Casimir inequalities for a spin-½ Heisenberg strip with three sites, two triangles and one pendant spin per cell

Each cell n ∈ ℤ has spins aₙ, bₙ and cₙ of length ½ (ħ = 1), and

H = Σₙ [aₙ·bₙ + aₙ·aₙ₊₁ + aₙ·bₙ₊₁ + bₙ·aₙ₊₁ + bₙ·cₙ].

Bound the ground-state energy per cell, e, in exact rationals by adding angular momenta.

Bounds and percentage ranges are rounded outwards (lower ends down, upper ends up). The gap and percentages come from the printed bounds.

Averaged over n, let x = ⟨aₙ·bₙ⟩, y = ⟨aₙ·aₙ₊₁⟩, z = ⟨aₙ·bₙ₊₁ + bₙ·aₙ₊₁⟩/2 and u = ⟨bₙ·cₙ⟩, so that e = x + y + 2z + u. A block here is two groups of spins, with one coupling inside each and one between them. The pairs in a group of total length A add up to [A(A + 1) − Σs(s + 1)]/2, and groups of lengths A ≥ B have a scalar product in [−B(A + 1), AB]. A block's lowest level, averaged over its images under the lattice's symmetries, is a linear inequality on the means, and a linear program combines these.

Single bonds give x ≥ −3/4, y ≥ −3/4, z ≥ −3/4 and u ≥ −3/4, so e ≥ −3/4 − 3/4 − 3/2 − 3/4 = −15/4 = −3.75.

Blocks of three spins:
- (a₁ + b₁ + a₂)² ≥ 3/4 (spin ½ or more) puts its three pairs' sum at or above (3/4 − 3×3/4)/2, so x + y + z ≥ −3/4 (the last optimum had −9/4).
- b₁·(c₁ + a₂) ≥ −½×(1 + 1), so z + u ≥ −1 (was −3/2).
Then e = (x + y + z) + (z + u) ≥ −3/4 − 1 = −7/4 = −1.75. An optimal point is x = 0, y = −1/2, z = −1/4, u = −3/4. Such blocks of four, five or six gain nothing in x, y, z and u alone.

Bring in the uncoupled p = ⟨aₙ·cₙ⟩, which must cancel in the end:
- With a₂ + b₂ of length 0 or 1, 2 (a₂ + b₂)·(a₁ + c₂ + a₃) + 5 a₂·b₂ is at least 0 − 15/4 = −15/4 or −5 + 5/4 = −15/4, so 5x + 4y + 4z + 2u + 2p ≥ −15/4.
- With b₁ + c₁ of length 0 or 1, −2 a₁·(b₁ + c₁) + b₁·c₁ is at least 0 − 3/4 = −3/4 or −1 + 1/4 = −3/4, so −2x + u − 2p ≥ −3/4.
- b₂·(a₁ + c₂ + a₃) ≥ −½×(3/2 + 1), so 2z + u ≥ −5/4.
- a₁·c₁ ≤ ½×½, so p ≤ 1/4.
Then e = (1/5)(x + y + z) + (1/5)(5x + 4y + 4z + 2u + 2p) + (1/10)(−2x + u − 2p) + (1/2)(2z + u) − (1/5)p ≥ −3/20 − 3/4 − 3/40 − 5/8 − 1/20 = −33/20 = −1.65. An optimal point is x = −3/20, y = −1/4, z = −7/20, u = −11/20, p = 1/4.

Bring in the uncoupled q = ⟨aₙ·cₙ₊₁ + cₙ·aₙ₊₁⟩/2 and r = ⟨aₙ·aₙ₊₂⟩, which must cancel in the end:
- With a₁ + a₂ + c₂ + a₃ of length 0, 1 or 2, 4 b₂·(a₁ + a₂ + c₂ + a₃) + a₁·a₂ + a₁·c₂ + a₁·a₃ + a₂·c₂ + a₂·a₃ + c₂·a₃ is at least 0 − 3/2 = −3/2, −4 − 1/2 = −9/2 or −6 + 3/2 = −9/2, so 4x + 2y + 8z + 4u + p + 2q + r ≥ −9/2.
- a₂·(a₁ + b₁ + a₃ + b₃) ≥ −½×(2 + 1), so y + z ≥ −3/4.
- With a₁ + a₂ + a₃ of length ½ or 3/2, −3 c₂·(a₁ + a₂ + a₃) + a₁·a₂ + a₁·a₃ + a₂·a₃ is at least −3/4 − 3/4 = −3/2 or −9/4 + 3/4 = −3/2, so 2y − 3p − 6q + r ≥ −3/2.
- a₁·a₃ ≤ ½×½, so r ≤ 1/4.
Then e = (1/12)(5x + 4y + 4z + 2u + 2p) + (3/16)(4x + 2y + 8z + 4u + p + 2q + r) + (1/12)(−2x + u − 2p) + (1/6)(y + z) + (1/16)(2y − 3p − 6q + r) − (1/4)r ≥ −5/16 − 27/32 − 1/16 − 1/8 − 3/32 − 1/16 = −3/2 = −1.5. An optimal point is x = 1/12, y = −1/2, z = −1/4, u = −7/12, p = 0, q = 1/8, r = 1/4.

All two-group blocks of up to six among nine consecutive spins (ordered a₁, b₁, c₁, a₂, …), with 18 unknowns, stay at −3/2. The uncoupled p, q and r were picked with hindsight, by trying subsets of the means in this program's certificate.

From above, take products of blocks in which two groups at full length are coupled to their least total spin. The projection theorem gives the moments, and a bond between blocks has their product. Periods of 1, 2 and 3 cells were searched.
- Single spins, repeated every cell: point a₁, c₁ up and b₁ down. Then x = −1/4, y = 1/4, z = −1/4 and u = −1/4, so e ≤ −3/4 = −0.75.
- Pairs, repeated every two cells: couple a₁ with a₂ to a singlet, so that ⟨a₁·a₂⟩ = −3/4; likewise b₁ with c₁; likewise b₂ with c₂. Then x = 0, y = (−3/4 + 0)/2 = −3/8, z = 0 and u = −3/4, so e ≤ −9/8 = −1.125.
- Up to five spins: nothing lower was found.

Numerically, locally translation-invariant density matrices on 11 spins certify e ≥ −1.387 (0.9 s for the best cluster tried), and a matrix-product state of bond dimension 32 certifies e ≤ −1.352 (1 s). The gap between the rational bounds −3/2 and −9/8 is 0.375, about 28% of |e| ≈ 1.352. By the numerical bounds, the rational lower bound's own error is 30 to 40% of that gap.

The matrix-product state has x = 0.0726, y = −0.3461, z = −0.2292, u = −0.6202, p = −0.0660, q = 0.1610 and r = 0.1763 (uncertified). Its excess over −3/2 is the sum of each inequality's slack times its multiplier:

inequality | slack | multiplier | product
5x + 4y + 4z + 2u + 2p ≥ −15/4 | 0.4394 | 1/12 | 0.0366
4x + 2y + 8z + 4u + p + 2q + r ≥ −9/2 | 0.2161 | 3/16 | 0.0405
−2x + u − 2p ≥ −3/4 | 0.1166 | 1/12 | 0.0097
y + z ≥ −3/4 | 0.1747 | 1/6 | 0.0291
2y − 3p − 6q + r ≥ −3/2 | 0.2161 | 1/16 | 0.0135
r ≤ 1/4 | 0.0737 | 1/4 | 0.0184

These products, from the rounded means, add up to 0.1478.

With coupling J on the u bonds, e = x + y + 2z + Ju. Keep to coupled pairs. Other blocks then matter too:
- b₂·(a₁ + a₃) ≥ −½×(1 + 1), so z ≥ −1/2.

J | optimal x, y, z, u | e ≥
0 to 1/2 | 0, −1/4, −1/2, −1/4 | −5/4 − (1/4)J
1/2 to 4 | 0, −1/2, −1/4, −3/4 | −1 − (3/4)J